The monomer–dimer gas on a three-dimensional net with coordination 5 and 8

The infinite net has sites A, B and C in each cell (r₁,r₂,r₃). The bonds are A–A(0,0,1), A–B(−1,0,0), A–C, A–C(0,−1,−1), B–B(0,1,0), B–C, B–C(0,−1,−1), C–C(0,1,0), C–C(0,0,1) and their translates, where a bare letter means cell 0. Dimers cover bonds, no two sharing a site, with activity z = 1/4. Bound the pressure p = lim (ln Z)/N per site.

Bounds are rounded outwards (lower ones down, upper ones up). Gaps and percentages come from the printed numbers.

By Heilmann–Lieb the matching polynomial's roots are real, with squares x ≤ 4(8 − 1) = 28. So p is the mean of g(x) = ½ ln(1 + (1/4)x), whose derivatives alternate in sign. By Godsil, ⟨xᵏ⟩ counts closed walks of length 2k on the tree of self-avoiding paths.

From A or B, the paths of 1, 2, … steps number 5, 26, 146, 764, 3896, and the closed walks of 2, 4, … steps 5, 5² + 3×4 + 2×7 = 51, 5³ + 2×5×26 + 3×4² + 2×7² + 146 = 677, then 10339 and 171645.
From C, the paths of 1, 2, … steps number 8, 44, 224, 1112, 5636, and the closed walks of 2, 4, … steps 8, 8² + 4×4 + 4×7 = 108, 8³ + 2×8×44 + 4×4² + 4×7² + 224 = 1700, then 28876 and 513588.
With twelve rings of 4 bonds per cell, the mean first departs from that on the tree of all non-reversing paths at k = 4: 16550 − 8×12/3 = 16518.

For k = 0, 1, …, the moments mₖ = ⟨xᵏ⟩ begin 1, 6, 70, 1018, 16518, 285626, 5144358, 95285042. The means of (28 − x)xᵏ begin 22, 98, 942, 11986, 176878, 2853170.

A Gauss, Radau or Lobatto rule replaces the spectrum by a few weighted nodes with the same moments up to order K, fixing none, one or both ends of x's range as nodes. The others are the roots of a polynomial that is orthogonal under the weight which vanishes at those ends. The rule integrates a Hermite interpolant of g, whose remainder has one sign, so rules with a node at 0 give lower bounds and the others upper bounds.
K = 1: Lobatto gives (11/14) g(0) + (3/14) g(28), so p ≥ 0.222.
   Gauss gives g(6), so p ≤ 0.459.
K = 2: Radau gives (17/35) g(0) + (18/35) g(35/3), so p ≥ 0.351.
   Radau gives (242/259) g(49/11) + (17/259) g(28) ≈ 0.350 + 0.068, so p ≤ 0.418.
K = 3: Lobatto gives 0.4216 g(0) + 0.5545 g(471/49) + (151/6307) g(28) ≈ 0 + 0.3395 + 0.0249, so p ≥ 0.364.
   Gauss, from the roots of 17x² − 299x + 604, gives 0.7161 g(2.328) + 0.2839 g(15.26) ≈ 0.1642 + 0.2231, so p ≤ 0.388.
K = 4: Radau, from the roots of 151x² − 3481x + 14992, gives 0.3119 g(0) + 0.5107 g(5.732) + 0.1774 g(17.32) ≈ 0 + 0.2270 + 0.1484, so p ≥ 0.3754.
   Radau, from the roots of 695x² − 10711x + 17954, gives 0.65839 g(1.9139) + 0.33272 g(13.498) + 0.008892 g(28) ≈ 0.12872 + 0.24551 + 0.00925, so p ≤ 0.3835.
K = 5: Lobatto, from the roots of 8977x² − 188851x + 717340, gives 0.2853 g(0) + 0.4977 g(4.975) + 0.21376 g(16.062) + 0.003229 g(28) ≈ 0 + 0.20111 + 0.17235 + 0.00336, so p ≥ 0.3768.
   Gauss, from the roots of 1169x³ − 33227x² + 226484x − 223056, gives 0.5208 g(1.181) + 0.3563 g(8.725) + 0.1229 g(18.52) ≈ 0.0674 + 0.2062 + 0.1062, so p ≤ 0.3798.
K = 6: Radau, from the roots of 27882x³ − 942869x² + 8868305x − 20249264, gives 0.22995 g(0) + 0.42864 g(3.371) + 0.25023 g(11.185) + 0.091178 g(19.26) ≈ 0 + 0.13101 + 0.16691 + 0.08026, so p ≥ 0.3781.
   Radau, from the roots of 358151x³ − 9487798x² + 58722693x − 50459822, gives 0.4858 g(1.021) + 0.3643 g(7.813) + 0.1487 g(17.66) + 0.001154 g(28) ≈ 0.0552 + 0.1973 + 0.1256 + 0.0012, so p ≤ 0.3793.

Gaps are relative to the last row's midpoint, p ≈ 0.379, and K = 9 is skipped.
K | p ≥ | p ≤ | gap/p
6 | 0.3781 | 0.3793 | 0.32%
7 | 0.37835 | 0.37877 | 0.11%
8 | 0.37853 | 0.37870 | 0.045%
10 | 0.378593 | 0.378618 | 0.0066%
These rules and 10 exact moments took 2 s. The Mayer series begins 3/4 − 35/32 + 509/192 − 8259/1024 ≈ −5.758, with growing terms. At K = 8, knowing only x ≤ 56 gives p ≤ 0.37874, and having no ceiling p ≤ 0.37877, which multiply the gap by 1.2 and 1.4.

The covered share of the sites is ρ = ⟨zx/(1 + zx)⟩. Its derivatives in x alternate too, and the rules without the top node are Padé approximants. These are the first few.
ρ ≤ 6z/(1 + 6z) = 0.6000
ρ ≥ 18z/(3 + 35z) ≥ 0.3829
ρ ≤ (102z + 604z²)/(17 + 299z + 604z²) ≤ 0.4885
ρ ≥ (906z + 10316z²)/(151 + 3481z + 14992z²) ≥ 0.4449
ρ ≤ (7014z + 117532z² + 223056z³)/(1169 + 33227z + 226484z² + 223056z³) ≤ 0.4641
K = 10 gives 0.45828 ≤ ρ ≤ 0.45850. The Bethe approximation, which ignores rings, gives p ≈ 0.37847, and that lies 0.032% of p below the lower bound.